Closed-form bounds for a C₂₂H₁₆ hydrocarbon with four hexagons in the Hubbard model

The molecule is C₂₂H₁₆, with the SMILES C=CC=Cc1cccc2c1ccc1c3ccccc3ccc21. Its 22 carbons, numbered in that order, have one π orbital each, and the 25 bonds are 1–2–…–22, 5–10, 9–22, 13–22 and 14–19. The Hamiltonian is H = −t Σ hᵢⱼ + U Σ nᵢ↑nᵢ↓, where hᵢⱼ = Σσ (c†ᵢσ cⱼσ + h.c.) hops along a bond. Here t = 1 and U = 3, so energies are in units of t.

We bracket E₀, the lowest energy of this finite lattice model with 22 π electrons, from the bond graph and its spectrum. Working figures are rounded, while bounds come from interval arithmetic.

Bounds are rounded outwards (lower ones down, upper ones up), and working figures to the nearest. Gaps and percentages come from the printed bounds, and a percentage after “at least” is rounded down.

The graph is bipartite, with the 11 atoms 1, 3, 5, 7, 9, 11, 13, 15, 17, 19 and 21 on one sublattice and 11 on the other, so by Lieb's theorem the ground state has spin 0. Its adjacency matrix A has no zero eigenvalues, and the eigenvalues are ±x, where y = x² solves y¹¹ − 25y¹⁰ + 265y⁹ − … − 64 = 0. So x = 2.51590, 2.22814, 1.83640, 1.60165, 1.53383, 1.30832, 1.22781, 1, 0.79646, 0.64356 and 0.38419. Dropping the repulsion gives E₀ ≥ −2Σx ≥ −30.153.

Langer and Mattis's bound splits H − 16.5 by spin, into two copies of Tσ + 0.75Σsᵢ(nᵢσ − ½), where Tσ is one spin's hopping and sᵢ = 2nᵢ,−σ − 1 = ±1 is conserved. With s the diagonal matrix of those signs, each is at least −½tr√(A² + 0.5625 − 0.75(As + sA)). Changing sign on one sublattice reverses only the last term, so by concavity it can be dropped:
E₀ ≥ 16.5 − tr√(A² + 0.5625) ≈ 16.5 − 2(2.6253 + 2.3510 + 1.9836 + 1.7686 + 1.7074 + 1.5080 + 1.4388 + 1.2500 + 1.0940 + 0.9883 + 0.8427) = −18.6154, and the certified bound is E₀ ≥ −18.616.

Counting closed walks avoids the eigenvalues. From tr A² = 50, Jensen's inequality gives E₀ ≥ 16.5 − 22√(25/11 + 0.5625) ≥ −20.544. The graph has 25 bonds, 35 two-bond paths, 51 three-bond paths, seven three-armed stars and four 6-cycles, so tr A⁴ = 2×25 + 4×35 = 190 and tr A⁶ = 2×25 + 12×35 + 6×51 + 12×7 + 12×4 = 908. The Gauss rule with these moments of y = x² has nodes at the roots of 140y² − 873y + 775, 1.072 and 5.164, with weights 15.544 and 6.456. It can only overestimate √(y + 0.5625), whose fourth derivative is negative, so E₀ ≥ −18.822, which recovers 89% of the 1.928 that Jensen lost.

For upper bounds, let the two spins fill the negative levels of −A with opposite staggered potentials ±Δ. At Δ = 0.9, with ω = √(x² + Δ²), each eigenvalue ±x contributes −x²/ω to the hopping energy and Δ/ω to the total staggered moment.

x | eigenvalues | ω | x²/ω | Δ/ω
2.51590 | 2 | 2.672 | 2.369 | 0.337
2.22814 | 2 | 2.403 | 2.066 | 0.375
1.83640 | 2 | 2.045 | 1.649 | 0.440
1.60165 | 2 | 1.837 | 1.396 | 0.490
1.53383 | 2 | 1.778 | 1.323 | 0.506
1.30832 | 2 | 1.588 | 1.078 | 0.567
1.22781 | 2 | 1.522 | 0.990 | 0.591
1.00000 | 2 | 1.345 | 0.743 | 0.669
0.79646 | 2 | 1.202 | 0.528 | 0.749
0.64356 | 2 | 1.106 | 0.374 | 0.814
0.38419 | 2 | 0.979 | 0.151 | 0.919

The hopping energy is −25.334, and the moment per atom is m = 0.5870. Each atom's double occupancy is (1 − mᵢ²)/4, and uneven moments only lower the total, so this spin-density wave's repulsion is at most 16.5(1 − m²) ≈ 10.815, and E₀ ≤ −14.519. A self-consistent unrestricted determinant reaches −14.581, with |n↑ − n↓| = 0.78 (1), 0.64 (4), 0.62 (3), 0.61 (2), 0.60 (6, 8, 20), 0.59 (11, 12, 18, 21), 0.58 (15), 0.57 (7, 16), 0.56 (17), 0.49 (5), 0.48 (13, 22), 0.47 (9, 10, 14) and 0.46 (19) on the atoms in brackets.

The free determinant Φ can also be mixed with Σ(nᵢ↑ − ½)(nᵢ↓ − ½)Φ. Φ's bond orders pᵢⱼ = (sign A)ᵢⱼ run from 0.460 on 4–5 to 0.871 on 1–2. Before rounding, they have Σp⁴ = 4.0964 over all pairs and Σp³ = 6.0270 over bonds. By Wick's theorem the new state has norm² v = (22 + 2×4.0964)/16 = 1.8871, and lies (30.1525 + 2×6.0270)/(4v) = 5.5914 above Φ. This two-state mixture has about −13.6525 + 2.7957 − √(2.7957² + 9v), and gives E₀ ≤ −15.836.

A product of singlets puts the six-electron ground state on the hexagons {5, 6, 7, 8, 9, 10} and {13, 14, 19, 20, 21, 22} (at most −4.4333 each) and the two-electron one on 1–2, 3–4, 11–12, 15–16 and 17–18 (1.5 − √6.25 = −1.0000 each). The other eight bonds average to zero, so E₀ ≤ −13.866.

With the two-state mixture, −18.616 ≤ E₀ ≤ −15.836, a gap of 18% of that state's binding energy from separate atoms. A matrix-product state of bond dimension 200 reaches −17.018, so at least 42% of that gap is on the upper side. Redoing the closed-form constructions at other U, with Δ retuned (to 0, the free determinant, for U ≤ 2), gives:

U | E₀ ≥ | ≤ spin-density wave | ≤ two-state mixture | ≤ product of singlets | gap to the best of these
0.5 | −27.568 | −27.402 | −27.485 | −23.378 | 0.30%
1 | −25.297 | −24.652 | −24.971 | −21.009 | 1.3%
2 | −21.547 | −19.152 | −20.276 | −16.999 | 6.3%
4 | −16.287 | −11.498 | −11.521 | −11.479 | 41%
8 | −10.539 | −6.107 | 5.304 | −6.456 | 63%
16 | −5.926 | −3.106 | 38.487 | −3.351 | 77%